Weighted clusters for a compass–Γ-type model on the kagome lattice with fully connected hexagons, K = (1, 1, 1), Γ = −0.3

Spins 1/2 with Pauli matrices σ = (X, Y, Z) sit on the infinite kagome lattice with fully connected hexagons. Its 2D cell has three sites (A1 to A3), and A2(0,1) is A2 shifted by (0,1) cells. Each cell's 15 bonds form three symmetry classes:
class 1, K₁ = 1: x-bonds A1–A2, A1–A2(0,1), A1–A3, A1–A3(−1,1), A2–A3, A2–A3(−1,0) (making a connected net)
class 2, K₂ = 1: y-bonds A1–A2(−1,1), A1–A3(−1,0), A2–A3(0,−1); z-bonds A1–A2(1,0), A1–A3(0,1), A2–A3(−1,1) (second neighbours, making separate nets)
class 3, K₃ = 1: x-bonds A1–A1(1,0), A2–A2(1,−1), A3–A3(0,1) (diameters of the hexagons, making chains)
H = Σ K σᵞᵢσᵞⱼ + Γ Σ (σᵅᵢσᵝⱼ + σᵝᵢσᵅⱼ) counts each bond once, with Γ = −0.3. Here γ is the bond's own axis, and α and β are the other two. Bound the ground-state energy per site, e.

Bounds are rounded outwards (lower ones down, upper ones up). Unless stated otherwise, gaps and percentages come from the printed numbers.

Let k₁, k₂, k₃ be the means of ⟨σᵞσᵞ⟩ over each class and g₁, g₂, g₃ those of ⟨σᵅσᵝ + σᵝσᵅ⟩ over each class. Then e = 2k₁ + 2k₂ + k₃ − 0.6 g₁ − 0.6 g₂ − 0.3 g₃. A symmetry that permutes the bonds' axes permutes X, Y and Z with them, by a rotation that includes time reversal if the permutation is odd. One bond is diagonal in Bell states, with levels −1, −1, 1.6, 0.4. Term by term, e ≥ −5 × 1 = −5.0000.

Any state bounds e from above. These repeat a unit along the given cell vectors, perhaps with commuting or disjoint gates on top, so that interval arithmetic can evaluate them on the infinite lattice.
optimized unit | repeated by | e ≤
twelve unentangled spins | (2,0) (0,2) | −1.7532
twelve spins with 60 commuting gates exp(−iθSᶻSᶻ), one a bond, in local axes | (2,0) (0,2) | −1.8601
one 12-site cluster | (2,0) (0,2) | −1.8196
one 16-site and one 8-site cluster joined by six 4-site gates | (2,0) (2,−4) | −1.8539

For Anderson's cluster bound, spread one cell's total couplings, 6 for k₁, 6 for k₂, 3 for k₃, −1.8 for g₁, −1.8 for g₂ and −0.9 for g₃, over the matching terms in a cluster, to make an operator W. Averaged over its symmetry copies, ⟨W⟩ = 3e in the ground state, so e ≥ λ/3 for its lowest eigenvalue λ. The weights can be tuned, and other terms added with weights that cancel over equivalent places, since neither changes that average. These are five of 38 clusters tried with tuned weights, each the best trade-off of bound and simplicity in its size range, except II, picked as a weaker contrast:
I, a triangle with two of its 17 neighbours: A1, A3, A1(1,0), A2(0,1), A2
II, a 6-site simplex: A1, A3, A1(1,0), A2(1,0), A2(0,1), A3(0,1)
III, a 6-site simplex with one of its 24 neighbours: A1, A3, A1(1,0), A2(1,0), A2(0,1), A3(0,1), A2
IV, a 6-site simplex with two of its 24 neighbours: A1, A3, A1(1,0), A2(1,0), A2(0,1), A3(0,1), A1(0,1), A3(1,0)
V, A1 with its ten neighbours: A1, A1(1,0), A1(−1,0), A2, A3, A2(0,1), A3(−1,1), A2(1,0), A3(−1,0), A3(0,1), A2(−1,1)

The table has certified lower bounds on e, with the number of free weights in brackets. The gap is from a row's best bound to the best trial state's energy, relative to that energy's magnitude, 1.8601.
cluster | sites | bonds by class | equal weights | tuned weights | added pair terms | added four-site terms | gap | seconds
I | 5 | 4+3+1 | −2.6839 | −2.3901 (10) | −2.1994 (62) | −2.1939 (89) | 18% | 0.6
II | 6 | 6+6+3 | −3.2276 | none free | none free | none free | 74% | <0.1
III | 7 | 8+6+3 | −2.7819 | −2.1373 (14) | −2.1148 (73) | not run | 14% | 3
IV | 8 | 10+6+3 | −2.5226 | −2.1106 (16) | −2.0895 (101) | not run | 12% | 4
V | 11 | 14+12+6 | −2.6792 | −2.0276 (14) | not run | not run | 9.0% | 9
On V, tuned weights close 80% of the gap from −2.6792. The 5 sites of I beat the 6 of II by 1.0337.

Number the sites of I from 1 to 5. Each row's terms share its weight evenly.
for | terms | equal weight | mean in a ground state of that W | tuned weight
k₁ | 1–2 | 1.5 | −0.317 | 1.89
k₁ | 1–4 | 1.5 | −0.857 | −0.23
k₁ | 1–5 | 1.5 | −0.901 | 2.02
k₁ | 2–5 | 1.5 | 0.288 | 2.32
k₂ | 2–3 | 2 | −0.157 | 2.47
k₂ | 2–4 | 2 | −0.347 | 1.52
k₂ | 3–4 | 2 | −0.135 | 2.01
k₃ | 1–3 | 3 | −0.936 | 3
g₁ | 1–2 | −0.45 | 0.135 | −0.46
g₁ | 1–4 | −0.45 | 0.063 | −0.11
g₁ | 1–5 | −0.45 | 0.032 | −0.55
g₁ | 2–5 | −0.45 | 0.365 | −0.68
g₂ | 2–3 | −0.6 | 0.682 | −0.84
g₂ | 2–4 | −0.6 | 0.578 | −0.65
g₂ | 3–4 | −0.6 | 0.371 | −0.31
g₃ | 1–3 | −0.9 | 0.044 | −0.9
Equal weights let k₁ be −0.901 on 1–5 but 0.288 on the equivalent 2–5. Tuning gives these two terms the weights 2.0 and 2.3, and both means become −0.300 in a mixture of the tuned W's lowest states. With these rounded weights, interval Cholesky factorization proves W ≥ −7.1703, so e ≥ −2.3901.

That optimum still tells apart operators that the lattice makes equivalent. Added terms equalize the sets (a), (b) and (c) in turn, each the best of up to four tried, using ten of the 52 further free weights.
set | added terms | mean just before its turn | weight
(a) | X₁Z₂ | −0.587 | −0.457
(a) | Y₁X₂ | 0.052 | 0.323
(a) | X₁Z₄ | −0.654 | −0.378
(a) | Y₁X₄ | 0.027 | 0.332
(a) | X₁Y₅ | −0.356 | 0.072
(a) | Z₁X₅ | 0.069 | 0.109
(a) | X₂Z₅ | 0.375 | −0.025
(a) | Y₂X₅ | −0.042 | 0.024
(b) | Z₂Z₃ | 0.168 | −0.269
(b) | Z₂Z₄ | 0.501 | 0.248
(b) | Z₃Z₄ | 0.249 | 0.021
(c) | Y₄Y₅ | −0.223 | −0.07
(c) | Z₄Z₅ | 0.143 | 0.07
The 16 earlier weights are now 1.873, 0.05, 1.957, 2.12, 2.423, 1.313, 2.264, 3, −0.636, −0.22, −0.381, −0.563, −0.966, 0.004, −0.838, −0.9. With this rounding, W ≥ −6.7222, so e ≥ −2.2408, a gain of 0.1493. With unrounded weights, the three steps bring 84%, 13% and 3% of the gain. The table's −2.1994 comes from a separate certificate, with all 62 free weights tuned to seven decimals.

The best lower bound is the table's entry for V with tuned weights, whose certificate isn't printed. So −2.0276 ≤ e ≤ −1.8601, which is 0.1069 to 0.2744 below the unentangled state's −1.7532.
uncertified mean | optimum of cluster V | best trial state | difference × coefficient in e
k₁ | −0.3111 | −0.3135 | −0.0048
k₂ | −0.1956 | −0.1159 | 0.1594
k₃ | −0.7917 | −0.8968 | −0.1051
g₁ | 0.1235 | −0.0028 | 0.0758
g₂ | 0.2512 | 0.1991 | 0.0313
g₃ | −0.0078 | −0.0441 | 0.0109
The last column adds up to 0.1675, which is cluster V's gap.

Retuning cluster IV, without added terms, at other values of Γ gives these bounds, beside some of its uncertified means:
Γ | e ≥ | g₁ | g₂ | g₃
−0.9 | −3.3078 | 0.64 | 0.51 | 0.68
−0.7 | −2.7547 | 0.50 | 0.52 | 0.51
−0.5 | −2.3175 | 0.33 | 0.37 | 0.18
−0.1 | −2.0118 | 0.07 | 0.09 | −0.02
0.1 | −2.0165 | −0.08 | −0.13 | 0.003
0.5 | −2.6194 | −0.39 | −0.71 | −0.31
Used as a trial state at another Γ, the original ground state has energy e + (2g₁ + 2g₂ + g₃)(Γ + 0.3), which can't be below that row's bound. Since e ≤ −1.8601, Γ = 0.1 gives 2g₁ + 2g₂ + g₃ ≥ (−2.0165 + 1.8601)/0.4 ≥ −0.391 and Γ = −0.7 gives 2g₁ + 2g₂ + g₃ ≤ (−2.7547 + 1.8601)/(−0.4) ≤ 2.237.